Consistent marginals for the spin-1 XXZ chain with a field along x and biquadratic exchange

Each site n ∈ ℤ has a spin Sₙ of length 1 (ħ = 1), and

H = Σₙ [−(SˣₙSˣₙ₊₁ + SʸₙSʸₙ₊₁) − 0.5 [SᶻₙSᶻₙ₊₁ + (Sₙ·Sₙ₊₁)²] − 2 Sˣₙ].

Bound the ground-state energy per site, e, by requiring a cluster's density matrix to look translation invariant.

Gaps and percentages come from the printed, rounded numbers.

On S₁S₂S₃, sharing each term equally among its copies gives

K = −(1/2) (Sˣ₁Sˣ₂ + Sʸ₁Sʸ₂ + Sˣ₂Sˣ₃ + Sʸ₂Sʸ₃) − (1/4) [Sᶻ₁Sᶻ₂ + Sᶻ₂Sᶻ₃ + (S₁·S₂)² + (S₂·S₃)²] − (2/3) (Sˣ₁ + Sˣ₂ + Sˣ₃),

whose translates add up to H. The lowest of the 27 levels of K is −3.516081. So e ≥ −3.51609 (bounds are verified and rounded outwards). Averaged over translations, the true state has the same reduced density matrix (marginal) on S₁S₂ and S₂S₃, and minimizing ⟨K⟩ under that condition raises the bound to −3.51261. To see what matters, each row below requires one more operator to have the same mean on all its copies in the cluster. Each was picked for its gain and simplicity, from up to 13 tried at that step.

operator | copies' means in the previous optimal density matrix | e ≥ | part of the full gain so far
Sˣₙ | 0.995, 0.992, 0.995 | −3.51272 | 97%
(Sᶻₙ)² | 0.489, 0.499, 0.489 | −3.51261 | 100%

The multipliers of these conditions add terms that cancel between translates. Rounded, they give the certificate

K′ = −0.5 (Sˣ₁Sˣ₂ + Sʸ₁Sʸ₂) − 0.5 (Sˣ₂Sˣ₃ + Sʸ₂Sʸ₃) − 0.25 Sᶻ₁Sᶻ₂ − 0.25 Sᶻ₂Sᶻ₃ − 2 Sˣ₂ − 0.25 (S₁·S₂)² − 0.25 (S₂·S₃)².

The multiplier of (Sᶻₙ)² rounds to zero. The lowest of the 27 levels of K′ is −3.512821. So e ≥ −3.51283. The last row's −3.51261 uses the multipliers before rounding, in a separate certificate.

On S₁…S₄, equal shares give −3.51388, and equal marginals on S₁S₂S₃ and S₂S₃S₄ give −3.51063.

operator | copies' means in the previous optimal density matrix | e ≥ | part of the full gain so far
SˣₙSˣₙ₊₁ | 0.994, 0.990, 0.994 | −3.51107 | 86%
(Sˣₙ)² | 0.998, 0.996, 0.996, 0.998 | −3.51069 | 98%

Rounded, the multipliers of these conditions give

K″ = −0.34 (Sˣ₁Sˣ₂ + Sʸ₁Sʸ₂) − 0.32 (Sˣ₂Sˣ₃ + Sʸ₂Sʸ₃) − 0.34 (Sˣ₃Sˣ₄ + Sʸ₃Sʸ₄) − 0.16 Sᶻ₁Sᶻ₂ − 0.18 Sᶻ₂Sᶻ₃ − 0.16 Sᶻ₃Sᶻ₄ − 0.5 Sˣ₁ − 0.5 Sˣ₂ − 0.5 Sˣ₃ − 0.5 Sˣ₄ − 0.16 (S₁·S₂)² − 0.18 (S₂·S₃)² − 0.16 (S₃·S₄)² + 0.54 Sˣ₁Sˣ₂ − 1.08 Sˣ₂Sˣ₃ + 0.54 Sˣ₃Sˣ₄ + 0.2 (Sˣ₁)² − 0.2 (Sˣ₂)² − 0.2 (Sˣ₃)² + 0.2 (Sˣ₄)².

The lowest of the 81 levels of K″ is −3.510862. So e ≥ −3.51087. The last row's −3.51069 uses the multipliers before rounding, and the full −3.51063 uses all the conditions, in separate certificates.

Matrix-product states of bond dimension χ give e ≤ −3.51012 (χ = 2) and −3.51013 (χ = 4 to 32). The best product state found has −3.50000, so the correlation energy is about 0.01013. The table's three lower bounds impose no condition, equal means for the terms of H, and equal marginals. The gap from the third to −3.51013 is given relative to the correlation energy.

cluster | states | no condition | terms of H | marginals | gap | time
S₁S₂ | 9 | −3.526 | −3.526 | −3.526 | 157% | 0.01 s
S₁S₂S₃ | 27 | −3.51609 | −3.51272 | −3.51261 | 24% | 0.03 s
S₁…S₄ | 81 | −3.51388 | −3.51063 | −3.51063 | 4.9% | 0.1 s

Hence −3.51063 ≤ e ≤ −3.51013. The lower bound comes from the marginals on S₁…S₄, by a separate certificate that is not printed. On S₁…S₄, operators outside H add nothing to the digits of −3.51063.

uncertified mean | optimum on 3 spins | on 4 | trial state
SˣₙSˣₙ₊₁ + SʸₙSʸₙ₊₁ | 1.046 | 1.038 | 1.036
SᶻₙSᶻₙ₊₁ | −0.047 | −0.041 | −0.040
Sˣₙ | 0.995 | 0.996 | 0.997
(Sₙ·Sₙ₊₁)² | 1.002 | 1.001 | 1.001
(Sᶻₙ)² | 0.498 | 0.498 | 0.498

The optimum has entropy under 0.01 bits on S₁S₂S₃ but 0.05 on S₁S₂, a drop that no translation-invariant state can have. On S₁…S₄ the drop is 0.037 bits.

With coefficient g on O = (Sₙ·Sₙ₊₁)², equal marginals within S₁…S₄ and freshly optimized trial states with χ ≤ 16 give:

g | e ≥ | e ≤ | product state | gap | ⟨O⟩ at the optimum | in the trial state
−0.25 | −3.26037 | −3.25989 | −3.25000 | 4.9% | 1.001 | 1.001
−0.5 | −3.51063 | −3.51013 | −3.50000 | 4.9% | 1.001 | 1.001
−0.75 | −3.76102 | −3.76049 | −3.75000 | 5.1% | 1.002 | 1.002
−1 | −4.01165 | −4.01106 | −4.00000 | 5.3% | 1.003 | 1.003
−1.5 | −4.5163 | −4.5151 | −4.5000 | 7.9% | 1.026 | 1.022